Which operators carry a lower bound: one C–C σ bond and two C–O π bonds of glyoxylic acid with its C2–C3 bond stretched to 2.00 Å

Glyoxylic acid (C₂H₂O₃, SMILES O=CC(=O)O, with its heavy atoms numbered from the left), with its C2–C3 bond stretched from 1.53 to 2.00 Å. Bond lengths in Å: O1–C2 1.19; C3–O4 1.20. We keep 6 electrons in 6 atom-centred combinations of RHF/6-31G orbitals, and freeze the other 32. They are 1 = sp(C2→C3), 2 = sp(C3→C2), 3 = p(O1), 4 = p(C2), 5 = p(C3), 6 = p(O4).

Let a_p and b_p remove an up and a down electron from orbital p, and E_pq = a_p†a_q + b_p†b_q. Then H = Σ h_pq E_pq + ½ Σ (pq|rs) (E_pq E_rs − δ_qr E_ps) is defined by these rounded integrals, with h_pq = h_qp and (pq|rs) = (qp|rs) = (rs|pq). Any others are set to zero. That can drop small repulsion integrals, apart from their mean field, which we add to h. With that and the rounding, this H is only a model of the active space. Energies are in millihartree.
h11 = −2176, h22 = −2268, h33 = −1918, h44 = −2010, h55 = −1971, h66 = −1959, h12 = −219, h34 = −150, h35 = 5, h36 = −3, h45 = −34, h46 = 5, h56 = −170
(11|11) = 660, (11|22) = 382, (11|33) = 360, (11|44) = 564, (11|55) = 294, (11|66) = 216, (22|22) = 711, (22|33) = 226, (22|44) = 307, (22|55) = 574, (22|66) = 332, (33|33) = 829, (33|44) = 370, (33|55) = 179, (33|66) = 134, (44|44) = 639, (44|55) = 246, (44|66) = 181, (55|55) = 627, (55|66) = 365, (66|66) = 805
(12|12) = 11, (13|13) = 3, (14|14) = 50, (15|15) = 2, (25|25) = 69, (26|26) = 2, (34|34) = 5, (56|56) = 5
(11|12) = 4, (11|34) = −10, (11|46) = 2, (11|56) = −3, (22|12) = 13, (22|34) = −4, (22|35) = 2, (22|56) = −8, (33|12) = −24, (33|34) = −17, (33|45) = −3, (33|56) = −2, (44|12) = −4, (44|34) = −6, (44|45) = −5, (44|46) = 2, (55|34) = −2, (55|35) = 2, (55|45) = −5, (55|56) = −4, (66|12) = −10, (66|34) = −2, (66|45) = −2, (66|56) = −6
(12|45) = 2, (13|14) = −3, (13|23) = −2, (14|15) = 3, (14|24) = 2, (14|25) = 10, (15|25) = 3, (24|25) = 3, (25|26) = −4

E₀ is the lowest energy of this finite-basis H for 6 electrons with total spin 0. ⟨H⟩ is linear in the moments γ_pq = ⟨E_pq⟩ and Γ(pq|rs) = ⟨E_pq E_rs⟩ − δ_qr γ_ps, the spin-free one- and two-electron reduced density matrices (RDMs). As H is real, we can take the state to be real, with γ_pq = γ_qp and Γ(pq|rs) = Γ(rs|pq) = Γ(qp|sr). Minimizing ⟨H⟩ over all values of the moments that meet a chosen set of necessary conditions is a semidefinite program, and gives a lower bound (the variational 2-RDM method, or bootstrap).

Our operators are the excitations E_pq, the triplet excitations M_pq = √6 b_p†a_q, the singlet pairs S_pq = b_q a_p + b_p a_q, the triplet pairs T_pq = √6 a_q a_p, the hole pairs S† and T†, and c_p = √2 a_p and c†. The square roots only clear fractions. Averaging a state over all directions of its spin leaves γ and Γ unchanged, so we always do so, for trial states too. Then γ and Γ determine the averages of our operators' products. Normal ordering gives
⟨E_pq†E_rs⟩ = δ_pr γ_qs + Γ(qp|rs)
⟨M_pq†M_rs⟩ = 3δ_pr γ_qs − Γ(qp|rs) − 2Γ(qs|rp)
⟨S_pq†S_rs⟩ = Γ(pr|qs) + Γ(ps|qr)
⟨T_pq†T_rs⟩ = Γ(pr|qs) − Γ(ps|qr)
For holes, add 2δ_pq w_rs + 2δ_rs w_pq − δ_ps w_rq − δ_rq w_ps to each Γ(pq|rs), where w = δ − γ.

The N-representability conditions that we impose are:
- Sum rules, two for the number of electrons and one for the total spin: R = Σ γ_pp − 6, R_pq = Σ_r Γ(pq|rr) − 5γ_pq and V_pq = Σ_r Γ(pr|rq) + γ_pq are zero.
- Box bounds: 0 ≤ γ_pp ≤ 2, 0 ≤ Γ(pp|qq) ≤ 4, and any other γ is within ±1 and Γ within ±2.
- ⟨A†A⟩ ≥ 0 for each single operator A above.
- The square O†O has ⟨O†O⟩ ≥ 0 for every real combination O of the operators in a chosen basis, so that their moment matrix ⟨A†B⟩ is positive semidefinite. It has a block for each type of operator, and the constant 1 counts as type E. Complete blocks give the P (S, T), Q (S†, T†) and G (E, M) conditions.

This H is small enough to diagonalize, so we do that first. To make a trial state, we take the main kets of the exact lowest state, and optimize and round their amplitudes. This trial state, which we don't normalize, gives an upper bound. In its kets, pq creates the singlet pair a_p†b_q† + a_q†b_p†, and pp creates a_p†b_p†.
ψ = 50|12 34 66⟩ + 45|12 34 56⟩ + 45|22 34 66⟩ + 44|12 33 66⟩ + 41|12 33 56⟩ + 38|22 33 66⟩ + 34|22 34 56⟩ + 30|11 33 66⟩ + 30|22 33 56⟩ + 29|11 33 56⟩ + 29|11 34 66⟩ + 28|11 34 56⟩ + 20|12 44 66⟩ + 20|22 44 66⟩ + 17|12 44 56⟩ + 16|12 33 55⟩ + 16|12 34 55⟩ + 15|22 44 56⟩ + 13|11 33 55⟩ + 12|11 34 55⟩ + 12|22 34 55⟩ + 11|11 44 56⟩ + 11|11 44 66⟩ + 11|22 33 55⟩ + 7|12 44 55⟩ + 5|22 44 55⟩ + 4|11 44 55⟩ + 3|14 23 56⟩ + 3|14 23 66⟩ + 3|16 25 33⟩ + 3|16 25 34⟩ + 2|12 33 46⟩ + 2|12 35 66⟩ − 2|12 36 55⟩ − |12 36 44⟩
Its energy is U ≈ −8525.847, and its correlation energy, counted from the determinant of its most occupied natural orbitals, is 86. The orbitals hold 0.92, 1.08, 1.23, 0.77, 0.66 and 1.34 electrons. By the gap we mean U minus the lower bound, and by a gain or loss a rise or fall of the lower bound. We also use E₀ to judge our progress and decide when to stop.

We start with all 157 operators in the basis. The bound is then −8535.08, and the gap is 9.23. Adding the T1 and T2 conditions as well, ⟨O†O + OO†⟩ ≥ 0 for every cubic O, would leave 3.32. The question is which of our operators the bound needs, if we let the gap grow to a limit of about 52. Choices are made before rounding, and ties or very near ties are broken arbitrarily. Gains, losses and computed bounds follow from the rounded gaps, so a very small gain or loss shows as zero. Moments, matrix entries, weights and other diagnostics are each rounded from unrounded values, so they can disagree in the last digits, or show as zero when small. Numbers are computed in floating point unless they are called proved. Proved bounds are rounded outwards, and the windows between them come from the printed numbers, as do percentages. By the minimizer we mean the optimal moments, taken near their analytic centre if they aren't unique.

Leaving aside the smallest blocks:
block | operators | gap without it | gap with no other block
E | 37 | 353 | 115.0
M | 36 | 18.35 | 549
S | 21 | 11.49 | 1377
S† | 21 | 11.38 | 1430
T | 15 | 9.31 | 2014
T† | 15 | 9.24 | 2019

The dual solution is a certificate: it writes ⟨H⟩ as the bound plus nonnegative terms, such as weighted squares. A term's slack is its value in ψ, so the slacks add up to the gap and show where the bound, or ψ, falls short. In a tight certificate, an operator's square can therefore have a large weight only if the operator nearly annihilates ψ. A certificate's split into squares isn't unique, so squares that we quote in different places can come from different splits.

These are some of the certificate's main squares:
weight | operator | slack
636 | E66 + 0.79 E55 + 0.68 E22 − 3.34 + … | 0.7
273 | E22 + 0.66 E55 + 0.41 E11 − 2.36 + … | 0.3
227 | E11 + 0.64 E44 + 0.4 E21 − 1.63 + … | 0.6
67 | M34 − 0.46 M33 − 0.15 M43 − 0.11 M22 + … | 0.5
49 | M22 + 0.64 M33 + 0.61 M44 + 0.6 M11 + … | 0.6
30 | S12† + 0.81 S22† + 0.56 S11† + 0.2 S55† + … | 0.6
15 | M11 + 0.96 M21 − 0.44 M12 + 0.26 M56 + … | 0.2
The sum E55 + E66 counts the electrons in p(C3) and p(O4) together, and that number fluctuates much less than its parts: its variance is 0.0009 in ψ, against 0.31 for E66 alone.
The sum E11 + E22 counts the electrons in sp(C2→C3) and sp(C3→C2) together, and that number fluctuates much less than its parts: its variance is 0 in ψ, against 0.36 for E22 alone.
The operator M33 + 0.8 M43 puts an electron into the bonding combination of p(O1) and p(C2), φ3 + 0.8φ4 (where φ_p is orbital p), which already holds 1.91 electrons. So its square averages to only 0.14 in ψ, against 2.0 for M33 alone.

Losses from leaving out sum rules instead: the R_pp → 0.00; the other R_pq → 0.00; the spin rules → 0.02; all but R → 0.54.

We first remove the whole of blocks T†, c and c†, which leaves a gap of 9.24. We then try removing each operator in turn, and drop E33, E36, E63, M13, M14, M15, M16, M23, M24, M25, M26, M31, M32, M36, M41, M42, M51, M52, M55, M61, M62, M63, S16, S26, S35, S36, S45, S46, S13†, S14†, S15†, S16†, S23†, S24†, S25†, S26†, T13, T14, T15, T16, T23, T24, T25, T26, T35, T36 and T46, which add little. That leaves a gap of 9.50. From here we remove one operator at a time. Removing an operator is like adding an infinite ε to its diagonal entry in the moment matrix. As ε grows, the bound falls at the rate Z, the operator's diagonal entry in the certificate's Gram matrix. But Z shrinks as other operators take over, at first over the range r = −Z/(dZ/dε). So Zr is a rough guide to the loss. It is usually too low, and far too low if the others can't take over fully. One extra solve gives Z and r for every operator, from the interior-point solver's Hessian on the central path at a barrier weight of gap/200. The first time, we try every removal by solving again. After that we try the four with the least Zr, five at random, and those that lost least when last tried. We take the one that loses least, and the tables show it with a random sample of the others that we tried.

Next we remove these, with the gap after each: S15 → 9.52; E53 → 9.55; S25 → 9.59; S23 → 9.66; S13 → 9.66; S14 → 9.66; S24 → 9.66; S46† → 9.74; S35† → 9.77; S33 → 9.85; M54 → 9.96; S36† → 10.07.

With 71 operators left, the gap is 10.07. We try 15 removals, and show 7.
operator | Z | r | Zr | loss
E24 | 3.9 | 0.030 | 0.12 | 0.15
E32 | 6.6 | 0.014 | 0.092 | 0.22
E35 | 2.2 | 0.064 | 0.14 | 0.41
E42 | 4.1 | 0.060 | 0.25 | 0.35
M46 | 0.42 | 0.42 | 0.18 | 0.27
S44 | 12 | 0.022 | 0.26 | 1.02
S66 | 10 | 0.016 | 0.16 | 0.19
We remove E24, which moves an electron from p(C2) to sp(C3→C2).
The new minimizer has Γ(24|26) = 0.07 (0.00 in ψ; coefficient 0 in ⟨H⟩) and Γ(16|24) = −0.05 (0.00 in ψ; coefficient 0 in ⟨H⟩). For A = E61, B = E14, C = E24 and D = E62,
⟨A†A⟩ = γ11 + Γ(16|61) = 0.25
⟨A†B⟩ = Γ(14|16) = −0.003, ⟨B†B⟩ = γ44 + Γ(14|41) = 0.36
⟨A†C⟩ = Γ(16|24) = −0.047, ⟨B†C⟩ = Γ(14|42) = −0.376, ⟨C†C⟩ = γ44 + Γ(24|42) = 0.42
⟨A†D⟩ = γ12 + Γ(16|62) = 0.308, ⟨B†D⟩ = Γ(14|26) = 0.030, ⟨C†D⟩ = Γ(24|26) = 0.074, ⟨D†D⟩ = γ22 + Γ(26|62) = 0.41
So O = A + 0.9B + 0.9C − 0.9D has ⟨O†O⟩ = −0.21, against 0.057 in ψ.

Next we remove E32, which leaves a gap of 10.42.

With 69 operators left, the gap is 10.42. We try 17 removals, and show 9.
operator | Z | r | Zr | loss
E12 | 39 | 0.24 | 9.4 | 27.8
E14 | 8.5 | 0.079 | 0.67 | 1.26
E15 | 8.2 | 0.036 | 0.30 | 0.51
E46 | 1.2 | 0.13 | 0.16 | 0.32
E51 | 9.0 | 0.054 | 0.49 | 0.64
M45 | 1.1 | 0.12 | 0.13 | 0.48
M53 | 0.16 | 0.77 | 0.12 | 0.36
S66 | 11 | 0.017 | 0.19 | 0.19
S34† | 10 | 0.021 | 0.21 | 0.71
We remove S66, which takes a singlet pair from p(O4). That makes E66 matter more: its loss rises from 276.2 to 379.
The new minimizer has Γ(15|16) = 0.04 (0.00 in ψ; coefficient 0 in ⟨H⟩). For A = S56, B = S11, C = S66 and D = S12,
⟨A†A⟩ = Γ(55|66) + Γ(56|65) = 1.150
⟨A†B⟩ = 2Γ(15|16) = 0.0750, ⟨B†B⟩ = 2Γ(11|11) = 0.548
⟨A†C⟩ = 2Γ(56|66) = 1.315, ⟨B†C⟩ = 2Γ(16|16) = 0.002, ⟨C†C⟩ = 2Γ(66|66) = 1.518
⟨A†D⟩ = Γ(15|26) + Γ(16|25) = 0.035, ⟨B†D⟩ = 2Γ(11|12) = 0.827, ⟨C†D⟩ = 2Γ(16|26) = −0.048, ⟨D†D⟩ = Γ(11|22) + Γ(12|21) = 1.277
So O = A − 0.9B − 0.8C + 0.5D has ⟨O†O⟩ = −0.022, against 0.027 in ψ.

Next we remove these, with the gap after each: E46 → 10.92; S33† → 11.17; T34 → 11.27; S56† → 11.66.

With 64 operators left, the gap is 11.66. We try 13 removals, and show 6.
operator | Z | r | Zr | loss
E35 | 2.0 | 0.059 | 0.12 | 1.75
M21 | 16 | 0.060 | 1.0 | 4.15
M53 | 0.21 | 0.90 | 0.19 | 0.47
M64 | 0.91 | 0.52 | 0.47 | 2.36
M65 | 58 | 0.12 | 7.0 | 19.2
S22† | 26 | 0.043 | 1.1 | 2.16
We remove M53, which moves an electron from p(O1) to p(C3) and flips its spin.
The new minimizer has Γ(35|65) = −0.09 (0.00 in ψ; coefficient 0 in ⟨H⟩) and γ45 = 0.09 (0.02 in ψ; coefficient −68 in ⟨H⟩, counting every term with this moment). For A = M65, B = M64, C = M53 and D = M66,
⟨A†A⟩ = 3γ55 − 2Γ(55|66) − Γ(56|65) = 0.26
⟨A†B⟩ = 3γ45 − 2Γ(45|66) − Γ(46|65) = 0.08, ⟨B†B⟩ = 3γ44 − 2Γ(44|66) − Γ(46|64) = 0.77
⟨A†C⟩ = −3Γ(35|65) = 0.28, ⟨B†C⟩ = −2Γ(34|65) − Γ(35|64) = −1.14, ⟨C†C⟩ = 3γ33 − 2Γ(33|55) − Γ(35|53) = 2.44
⟨A†D⟩ = 3γ56 − 3Γ(56|66) = 0.66, ⟨B†D⟩ = 3γ46 − 3Γ(46|66) = 0.02, ⟨C†D⟩ = −Γ(35|66) − 2Γ(36|65) = −0.04, ⟨D†D⟩ = 3γ66 − 3Γ(66|66) = 1.75
So O = A − 0.5B − 0.4C − 0.4D has ⟨O†O⟩ = −0.17, against 0.13 in ψ.

With 63 operators left, the gap is 12.13. We try 22 removals, and show 5.
operator | Z | r | Zr | loss
E12 | 38 | 0.27 | 10 | 33.2
E61 | 12 | 0.021 | 0.25 | 1.43
S11† | 19 | 0.049 | 0.93 | 2.77
S66† | 30 | 0.012 | 0.36 | 0.60
T45 | 0.34 | 0.80 | 0.27 | 0.68
We remove S66†, which puts a singlet pair into p(O4).
The new minimizer has Γ(26|26) = −0.08 (0.00 in ψ; coefficient 2 in ⟨H⟩). For A = S22†, B = S66† and C = S12†,
⟨A†A⟩ = 4 − 4γ22 + 2Γ(22|22) = 0.56
⟨A†B⟩ = 2Γ(26|26) = −0.16, ⟨B†B⟩ = 4 − 4γ66 + 2Γ(66|66) = 0.15
⟨A†C⟩ = −2γ12 + 2Γ(12|22) = −0.82, ⟨B†C⟩ = 2Γ(16|26) = −0.01, ⟨C†C⟩ = 2 − γ11 − γ22 + Γ(11|22) + Γ(12|21) = 1.27
So O = A + 0.7B + 0.6C has ⟨O†O⟩ = −0.13, against 0.094 in ψ.

With 62 operators left, the gap is 12.73. We try 11 removals, and show 6.
operator | Z | r | Zr | loss
E35 | 3.8 | 0.10 | 0.38 | 6.48
M45 | 1.2 | 0.17 | 0.20 | 1.13
S56 | 1.7 | 0.20 | 0.34 | 0.72
S34† | 10 | 0.028 | 0.28 | 0.64
T45 | 0.32 | 0.86 | 0.28 | 0.66
T56 | 4.0 | 0.040 | 0.16 | 0.35
We remove T56, which takes a triplet pair from p(C3) and p(O4).
The new minimizer has Γ(15|26) = 0.077 (0.00 in ψ; coefficient 0 in ⟨H⟩), Γ(11|22) = 0.636, Γ(12|21) = 0.633, Γ(16|25) = 0.044, Γ(55|66) = 0.584 and Γ(56|65) = 0.557. For O = T12 − 0.7 T56,
⟨O†O⟩ = [Γ(11|22) − Γ(12|21)] + 0.49[Γ(55|66) − Γ(56|65)] − 1.4[Γ(15|26) − Γ(16|25)] = 0.003 + 0.013 − 0.046 = −0.030, against 0.0077 in ψ.

Next we remove these, with the gap after each: S56 → 13.59; T45 → 14.04; T12 → 14.04.

With 58 operators left, the gap is 14.04. We try 11 removals, and show 6.
operator | Z | r | Zr | loss
E13 | 2.2 | 0.12 | 0.26 | 6.83
E45 | 4.7 | 0.23 | 1.1 | 6.48
E52 | 38 | 0.047 | 1.8 | 1.78
E61 | 14 | 0.018 | 0.25 | 0.61
M45 | 1.4 | 0.16 | 0.22 | 0.88
S34† | 11 | 0.030 | 0.33 | 0.55
We remove S34†, which puts a singlet pair into p(O1) and p(C2).
The new minimizer has Γ(13|14) = −0.05 (0.00 in ψ; coefficient −6 in ⟨H⟩) and Γ(23|24) = 0.034 (0.000 in ψ; coefficient 0 in ⟨H⟩). For A = S22†, B = S34†, C = S44† and D = S11†,
⟨A†A⟩ = 4 − 4γ22 + 2Γ(22|22) = 0.56
⟨A†B⟩ = 2Γ(23|24) = 0.07, ⟨B†B⟩ = 2 − γ33 − γ44 + Γ(33|44) + Γ(34|43) = 1.32
⟨A†C⟩ = 2Γ(24|24) = 0.00, ⟨B†C⟩ = −2γ34 + 2Γ(34|44) = −1.20, ⟨C†C⟩ = 4 − 4γ44 + 2Γ(44|44) = 1.11
⟨A†D⟩ = 2Γ(12|12) = 0.68, ⟨B†D⟩ = 2Γ(13|14) = −0.10, ⟨C†D⟩ = 2Γ(14|14) = −0.08, ⟨D†D⟩ = 4 − 4γ11 + 2Γ(11|11) = 0.90
So O = A − B − C − 0.8D has ⟨O†O⟩ = −0.35, against 0.027 in ψ.

Next we remove S55, which leaves a gap of 15.27.

With 56 operators left, the gap is 15.27. We try 10 removals, and show 7.
operator | Z | r | Zr | loss
E13 | 2.2 | 0.13 | 0.29 | 6.67
E16 | 11 | 0.026 | 0.29 | 0.66
E51 | 16 | 0.12 | 1.9 | 7.72
E61 | 15 | 0.021 | 0.32 | 0.64
E64 | 4.9 | 0.074 | 0.36 | 2.85
M45 | 1.3 | 0.16 | 0.21 | 0.83
M56 | 7.1 | 0.16 | 1.1 | 7.52
We remove E61, which moves an electron from sp(C2→C3) to p(O4). That makes M43 matter more: its loss rises from 12.88 to 18.0.
The new minimizer has Γ(13|61) = −0.15 (0.01 in ψ; coefficient 0 in ⟨H⟩). For A = E61, B = E31, C = E41 and D = E52,
⟨A†A⟩ = γ11 + Γ(16|61) = 0.26
⟨A†B⟩ = Γ(13|61) = −0.15, ⟨B†B⟩ = γ11 + Γ(13|31) = 0.43
⟨A†C⟩ = Γ(14|61) = −0.03, ⟨B†C⟩ = Γ(13|41) = −0.42, ⟨C†C⟩ = γ11 + Γ(14|41) = 0.48
⟨A†D⟩ = Γ(16|52) = −0.42, ⟨B†D⟩ = Γ(13|52) = −0.03, ⟨C†D⟩ = Γ(14|52) = −0.05, ⟨D†D⟩ = γ22 + Γ(25|52) = 0.69
So O = A + 0.8B + 0.6C + 0.6D has ⟨O†O⟩ = −0.29, against 0.073 in ψ.

With 55 operators left, the gap is 15.91. We try 13 removals, and show 9.
operator | Z | r | Zr | loss
E12 | 35 | 0.26 | 9.1 | 32.7
E13 | 2.1 | 0.11 | 0.23 | 6.06
M22 | 24 | 0.040 | 1.0 | 1.72
M33 | 18 | 0.062 | 1.1 | 2.74
M45 | 1.6 | 0.20 | 0.32 | 1.74
S22 | 13 | 0.030 | 0.39 | 1.05
S34 | 0.83 | 0.16 | 0.13 | 0.59
S45† | 0.29 | 1.2 | 0.35 | 0.95
S55† | 1.2 | 2.8 | 3.4 | 5.90
We remove S34, which takes a singlet pair from p(O1) and p(C2).
The new minimizer has Γ(14|14) = −0.04 (0.00 in ψ; coefficient 50 in ⟨H⟩) and Γ(23|24) = −0.09 (0.00 in ψ; coefficient 0 in ⟨H⟩). For A = S44, B = S11, C = S22 and D = S34,
⟨A†A⟩ = 2Γ(44|44) = 0.25
⟨A†B⟩ = 2Γ(14|14) = −0.08, ⟨B†B⟩ = 2Γ(11|11) = 0.54
⟨A†C⟩ = 2Γ(24|24) = 0.02, ⟨B†C⟩ = 2Γ(12|12) = 0.67, ⟨C†C⟩ = 2Γ(22|22) = 0.90
⟨A†D⟩ = 2Γ(34|44) = 0.55, ⟨B†D⟩ = 2Γ(13|14) = 0.12, ⟨C†D⟩ = 2Γ(23|24) = −0.17, ⟨D†D⟩ = Γ(33|44) + Γ(34|43) = 1.33
So O = A + 0.9B − 0.7C − 0.5D has ⟨O†O⟩ = −0.33, against 0.022 in ψ.

Next we remove S22, which leaves a gap of 17.37.

With 53 operators left, the gap is 17.37. We try 12 removals, and show 9.
operator | Z | r | Zr | loss
E13 | 1.9 | 0.14 | 0.27 | 6.01
E41 | 24 | 0.060 | 1.4 | 3.37
E42 | 5.9 | 0.11 | 0.65 | 2.19
E54 | 4.5 | 0.18 | 0.81 | 5.66
E64 | 5.0 | 0.053 | 0.27 | 3.06
M22 | 19 | 0.043 | 0.82 | 1.39
M44 | 25 | 0.078 | 2.0 | 2.65
M65 | 67 | 0.30 | 20 | 30.1
S45† | 0.29 | 1.3 | 0.38 | 0.86
We remove S45†, which puts a singlet pair into p(C2) and p(C3).
The new minimizer has Γ(24|25) = −0.16 (0.00 in ψ; coefficient 6 in ⟨H⟩). For A = S22†, B = S12† and C = S45†,
⟨A†A⟩ = 4 − 4γ22 + 2Γ(22|22) = 0.55
⟨A†B⟩ = −2γ12 + 2Γ(12|22) = −0.811, ⟨B†B⟩ = 2 − γ11 − γ22 + Γ(11|22) + Γ(12|21) = 1.28
⟨A†C⟩ = 2Γ(24|25) = −0.31, ⟨B†C⟩ = Γ(14|25) + Γ(15|24) = 0.00, ⟨C†C⟩ = 2 − γ44 − γ55 + Γ(44|55) + Γ(45|54) = 0.81
So O = A + 0.6B + 0.4C has ⟨O†O⟩ = −0.081, against 0.14 in ψ.

With 52 operators left, the gap is 18.23. We try 14 removals, and show 7.
operator | Z | r | Zr | loss
E13 | 2.2 | 0.11 | 0.24 | 6.05
E23 | 9.2 | 0.11 | 1.0 | 8.89
E34 | 55 | 0.31 | 17 | 25.8
E52 | 33 | 0.13 | 4.3 | 18.5
E55 | 598 | 0.23 | 138 | 585
M35 | 1.6 | 0.43 | 0.69 | 2.72
S22† | 17 | 0.052 | 0.88 | 0.70
We remove S22†, which puts a singlet pair into sp(C3→C2).

Next we remove these, with the gap after each: E16 → 19.67; M22 → 20.52; M45 → 23.11; S44 → 25.34; S11 → 26.04; S12 → 26.04; M44 → 27.99; S44† → 33.1; S55† → 37.7; S11† → 37.7; S12† → 37.7; M35 → 42.2; M46 → 48.6.

Every removal that we try now would take the gap past our limit, so we stop. A check of all the removals shows that the cheapest, of M64, would raise it to 54.1. We end with these 38 operators, for which the bound is −8574.4 and the gap is 48.6:
Block E: all but E16, E24, E32, E33, E36, E46, E53, E61 and E63
Block M: M11, M12, M21, M33, M34, M43, M56, M64, M65, M66

Losses don't add. Two operators that can stand in for each other lose more together than the sum, and two that need each other lose less. We try a random 40 of the 544 pairs that share an orbital or a block. These are the three that lose most relative to the sum, the two that lose least, and three more at random:
A | B | without A | without B | without both
E11 | E12 | 202.2 | 81.6 | 367
E15 | E26 | 21.2 | 7.7 | 36.6
E25 | E44 | 164.6 | 191.5 | 382
E31 | M12 | 24.3 | 20.5 | 42.5
E34 | E44 | 47.0 | 191.5 | 236.8
E45 | E64 | 23.4 | 22.9 | 67.9
E52 | E54 | 144.4 | 25.4 | 176.0
M11 | M43 | 33.4 | 16.2 | 47.9

The sum-of-squares certificate for the conditions that we chose, rounded to rational numbers and verified in exact arithmetic, proves E₀ ≥ −8574.4. These are some of its main squares:
weight | operator | slack
810 | E66 + 0.69 E55 + 0.56 E22 − 2.99 + … | 1.0
455 | E11 + 0.51 E44 + 0.48 E22 − 2.21 + … | 0.9
249 | E22 + 0.72 E55 + 0.36 E12 − 1.81 + … | 1.3
115 | E44 + 0.43 E34 − 0.2 E43 − 1.11 + … | 1.0
64 | M65 − 0.57 M66 − 0.18 M56 − 0.08 M64 + … | 0.6
41 | M11 + 0.75 M21 − 0.61 M12 − 0.18 M66 + … | 0.7
The sum E55 + E66 counts the electrons in p(C3) and p(O4) together, and that number fluctuates much less than its parts: its variance is 0.0009 in ψ, against 0.31 for E55 alone.

With the trial state, we have proved −8574.4 ≤ E₀ ≤ −8525.8, a window of 48.6, or 57% of ψ's correlation energy. Our earlier diagonalization gave E₀ ≈ −8529.1, so the lower bound is off by 45.3 and the upper by 3.3.